Quantum bond vibrations in a C₁₉H₁₃⁻ skeleton with three six-membered rings and one eight-membered ring

In a Su–Schrieffer–Heeger model without Coulomb terms, 20 π electrons in all, each of spin ½, move on 19 carbon atoms, bonded along 1–2–3–4–5–6–7–8–9–10–11–4, 1–19–5, 6–16–17–18–19, 9–15–14–13–12–10. The one-electron matrix h has −t on each of the 22 bonds, and each t is the coordinate of its own untruncated oscillator, with the potential (t − 1)²/κ and the quantum ω. In units of an unstrained bond's hopping, κ = 1 and ω = 0.1. Enclose the ground energy E, counted from the free oscillators' zero-point energy.

Bounds are rounded outwards (lower ones down, upper ones up), and both terms of a bond's energy are rounded so as to lower it. The tables' gaps come from the printed numbers.

At t = 1, det(x + h) = x(x − 1)(x + 1)(x¹⁶ − 21x¹⁴ + 179x¹² − 803x¹⁰ + 2054x⁸ − 3021x⁶ + 2424x⁴ − 909x² + 99). The occupied Hückel levels are −2.462, −2.186, −1.816, −1.570, −1.364, −1.223, −1.000, −0.931, −0.417, 0, which before rounding give −25.939. A Lewis structure that doubles 2–3, 4–11, 5–19, 6–16, 7–8, 9–15, 10–12, 13–14, 17–18, at t = 2, gives E ≤ −9·3 = −27.

At any geometry the electrons' energy is at least −tr|X| + μ, with X = h − μ, and tr|X| ≤ tr(A + XA⁻¹X)/2 for every matrix A > 0. That is quadratic in the t's, so H lies above a set of softened harmonic oscillators. For μ = 0 and a diagonal A, each atom adds −A/2. A bond gains −ct², with c the mean of 1/A on its two atoms, and its ground energy is −c/(1 − κc) + (ω/2)(√(1 − κc) − 1).
A = 2.5, as in McClelland's bound, gives E ≥ −19·1.25 − 22(0.6667 + 0.0113) = −38.666. Better, take A = 2.4 on the 13 atoms with two bonds and 2.8 on the six atoms with three bonds:
eight bonds of type 2–2: c = 5/12, 1 − κc = 7/12, energy −0.7143 − 0.0119
ten bonds of type 2–3: c = 65/168, 1 − κc = 103/168, energy −0.6311 − 0.0109
four bonds of type 3–3: c = 5/14, 1 − κc = 9/14, energy −0.5556 − 0.01
So E ≥ −(13·2.4 + 6·2.8)/2 − 8·0.7262 − 10·0.642 − 4·0.5656 = −38.492.

From above, relaxing the bonds to t = 1 + κp, with p the bond order, moves the levels to −3.83, −3.46, −2.92, −2.52, −2.22, −1.91, −1.59, −1.55, −0.86, 0, at an elastic cost of 7.927. From the unrounded levels, that determinant gives E ≤ −33.810, and mixing in states with one phonon and one electron–hole pair gives E ≤ −33.905 (40 ms). The unrounded levels' HOMO–LUMO gap goes from 0.417 to 0.859. The tables give upper minus lower bound relative to the upper bound's gain over Hückel, here 7.966. The choice A = |X|, with μ at the Fermi level, makes the inequality exact at one geometry. At the relaxed one its diagonal is 2.06, 2.24, 2.06, 2.48, 2.36, 2.44, 2.10, 2.13, 2.38, 2.48, 1.85, 2.11, 2.21, 2.15, 2.17, 2.11, 2.23, 2.11, 2.50. The first two rows are worked above, and the last bound is a separate certificate with a full matrix A.
A | E ≥ | gap
a number | −38.666 | 60%
by number of bonds | −38.492 | 58%
|X| with every t ≈ 1.59 | no bound: the oscillators are unstable | undefined
|X| at the relaxed geometry | no bound: the oscillators are unstable | undefined
optimized (60 ms) | −34.274 | 4.6%

The optimized A leaves frequencies of 0.26 to 0.80 times ω. Against the determinant it loses 0.464, 6.7% of that in the potential's minimum and 93.3% in zero-point energy, while the phonon admixture gains 0.095. Uncertified:
bonds | Hückel p | relaxed t | mean t in the lower bound
1–2 | 0.69 | 1.71 | 1.69
1–19 | 0.54 | 1.52 | 1.52
2–3 | 0.64 | 1.63 | 1.63
3–4 | 0.60 | 1.61 | 1.59
4–5 | 0.47 | 1.44 | 1.44
4–11 | 0.54 | 1.55 | 1.54
5–6 | 0.52 | 1.52 | 1.51
5–19 | 0.54 | 1.57 | 1.56
6–7 | 0.44 | 1.34 | 1.38
6–16 | 0.64 | 1.70 | 1.66
7–8 | 0.78 | 1.87 | 1.82
8–9 | 0.46 | 1.37 | 1.40
9–10 | 0.49 | 1.52 | 1.49
9–15 | 0.61 | 1.64 | 1.62
10–11 | 0.55 | 1.54 | 1.54
10–12 | 0.56 | 1.56 | 1.55
12–13 | 0.69 | 1.71 | 1.70
13–14 | 0.63 | 1.62 | 1.60
14–15 | 0.67 | 1.67 | 1.67
16–17 | 0.63 | 1.58 | 1.60
17–18 | 0.71 | 1.75 | 1.72
18–19 | 0.55 | 1.53 | 1.53

one change | range of relaxed t | E ≥, relaxed A | E ≥, optimized A | E ≤ | gap
ω = 0.03 | as above | unstable | −33.959 | −33.840 | 1.5%
ω = 0.3 | as above | unstable | −35.081 | −34.067 | 12%
ω = 0.5 | as above | unstable | −35.817 | −34.202 | 20%
ω = 1 | as above | unstable | −37.491 | −34.470 | 35%
κ = 0.1 | 1.04 to 1.08 | −26.784 | −26.783 | −26.736 | 5.9%
κ = 0.2 | 1.08 to 1.16 | −27.625 | −27.622 | −27.532 | 5.6%
κ = 0.3 | 1.12 to 1.24 | −28.464 | −28.459 | −28.328 | 5.5%
κ = 1.2 | 1.38 to 2.06 | unstable | −35.935 | −35.503 | 4.5%
κ = 1.5 | 1.44 to 2.35 | unstable | −38.440 | −37.906 | 4.5%